How a Zeeman field on N polarizes the rest of chloramine

Chloramine, NH₂Cl, has the mirror plane yz, with z pointing from N to Cl and the NH₂ bisector tilted by ω from −z towards +y. It has N–H = 1.02 Å, N–Cl = 1.77 Å, ∠HNH = 105° and ω = 67°. Ĥ is the Coulomb Hamiltonian of 14 electrons (12 more are frozen) in 10 orbitals: 6a′² 7a′² 2a″² 8a′² 9a′² 3a″² 10a′² of Hartree–Fock (RHF) in cc-pVDZ, and the 3 virtual combinations closest to the STO-3G space. Its rounded integrals define a finite-basis problem, not the continuum one. Energies are in Eh, with totals counted from E(RHF) = −515.072 Eh. The Fock levels are 6a′ −1.231 (50% on N), 7a′ −1.011 (65% on Cl), 2a″ −0.690 (56% on N), 8a′ −0.598 (49% on N), 9a′ −0.527 (54% on Cl), 3a″ −0.452 (94% on Cl), 10a′ −0.409 (60% on Cl), 11a′ 0.257 (52% on N), 12a′ 0.559 (59% on H) and 4a″ 0.579 (59% on H). Percentages are uncertified weights of orbitals on sets of like atoms and, below, of vectors in excitations i → a of the RHF determinant (only the largest are listed).

ψ is the lowest of 2528 ¹A′ states (in Cs), with energy E₀. Let O_b be the valence spin S_z on atom b, in Löwdin-orthogonalized projections of the valence STO-3G functions. Adding −εO_a to Ĥ, where a is N, changes ⟨O_b⟩ by εR_b to first order. Bound R_b, first when b is one of the H atoms, 1 bond away. Bounds are rounded outwards. Widths are taken from the printed bounds; other table entries, intermediate steps and diagnostics use unrounded values.

As an exception, the self-response's ratio to the uncoupled one comes from the printed numbers. Its range is rounded outwards.

R_b = 2⟨f|K⁻¹|g⟩, where K = Ĥ − E₀, and f and g are O_aψ and O_bψ, both triplets. An untimed diagonalization, then verified, supplies ψ and the gap in K ⪰ Δ for each symmetry in which f has a part:
symmetry | states | lowest state | Δ | f consists of | ‖f‖ | ‖g‖ | ⟨f, g⟩
³A′ | 3444 | 88% 10a′ → 11a′ | 0.221 | 30% 2a″ → 4a″ and 13% 8a′ → 11a′ | 0.6803 | 0.2703 | −0.1494

For any x and y, with residuals r = f − Kx and s = g − Ky, J = ⟨f, y⟩ + ⟨x, s⟩ is off by ⟨r|K⁻¹|s⟩. As ‖2K⁻¹ − 1/Δ‖ ≤ 1/Δ, R_b lies in 2J + (⟨r, s⟩ ± ‖r‖‖s‖)/Δ (Barnsley–Robinson). With x = y = 0 this is (−0.1494 ± 0.6803×0.2703)/0.221 ≈ [−1.51, 0.16]. Taking x = f/ω, with f's mean excitation energy ω = 0.595, and y likewise, gives −0.4327 + (−0.01724 ± 0.2882×0.08590)/0.221 ≈ [−0.63, −0.39]. Later rows make J stationary in larger spaces: the span of O_cψ over all atoms c, or excitations of the determinant. Widths are relative to the uncertified R_b = −0.469.
x and y | dimension | ms | 2J | centre shift | ± | R_b | relative width | R_a
x = y = 0 | 0 | 69 | 0 | −0.676 | 0.832 | [−1.51, 0.16] | 356% | [0.00, 4.19]
x ∝ f, y ∝ g | 1 | 100 | −0.433 | −0.078 | 0.112 | [−0.63, −0.39] | 51% | [1.55, 2.31]
span of all O_cψ | 2 | 91 | −0.437 | −0.064 | 0.102 | [−0.61, −0.39] | 47% | [1.65, 2.29]
singles | 12 | 190 | −0.408 | −0.269 | 0.365 | [−1.05, −0.31] | 158% | [1.57, 3.82]
up to doubles | 145 | 180 | −0.411 | −0.266 | 0.354 | [−1.04, −0.32] | 154% | [1.59, 3.77]
up to triples | 805 | 220 | −0.4678 | −0.0101 | 0.0133 | [−0.492, −0.464] | 6.0% | [1.832, 1.916]
up to quadruples | 2086 | 500 | −0.4682 | −0.0078 | 0.0096 | [−0.486, −0.466] | 4.3% | [1.834, 1.894]
up to quintuples | 3154 | 930 | −0.4691136 | −0.0000093 | 0.0000143 | [−0.469138, −0.469108] | 0.0064% | [1.83812, 1.83829]

The 2 vectors made from the correlated ψ give an interval 3.3 times narrower than the 145 excitations of the determinant.

For all atoms, beside the uncertified sum over uncoupled RHF orbitals:
b | bonds from N | ⟨f, g⟩ | uncoupled | x ∝ f, y ∝ g | span of all O_cψ | up to quintuples | first of all the trial spaces to fix the sign
N | 0 | 0.4628 | 0.619 | [1.55, 2.31] | [1.65, 2.29] | [1.83812, 1.83829] | x ∝ f, y ∝ g
Cl | 1 | −0.1640 | −0.269 | [−1.18, −0.63] | [−1.22, −0.72] | [−0.90003, −0.89989] | x ∝ f, y ∝ g
H (×2) | 1 | −0.1494 | −0.175 | [−0.63, −0.39] | [−0.61, −0.39] | [−0.469138, −0.469108] | x ∝ f, y ∝ g

The signs provably alternate with the number of bonds. By the best bounds on R_a, the self-response is 2.96 to 2.97 times the uncoupled one.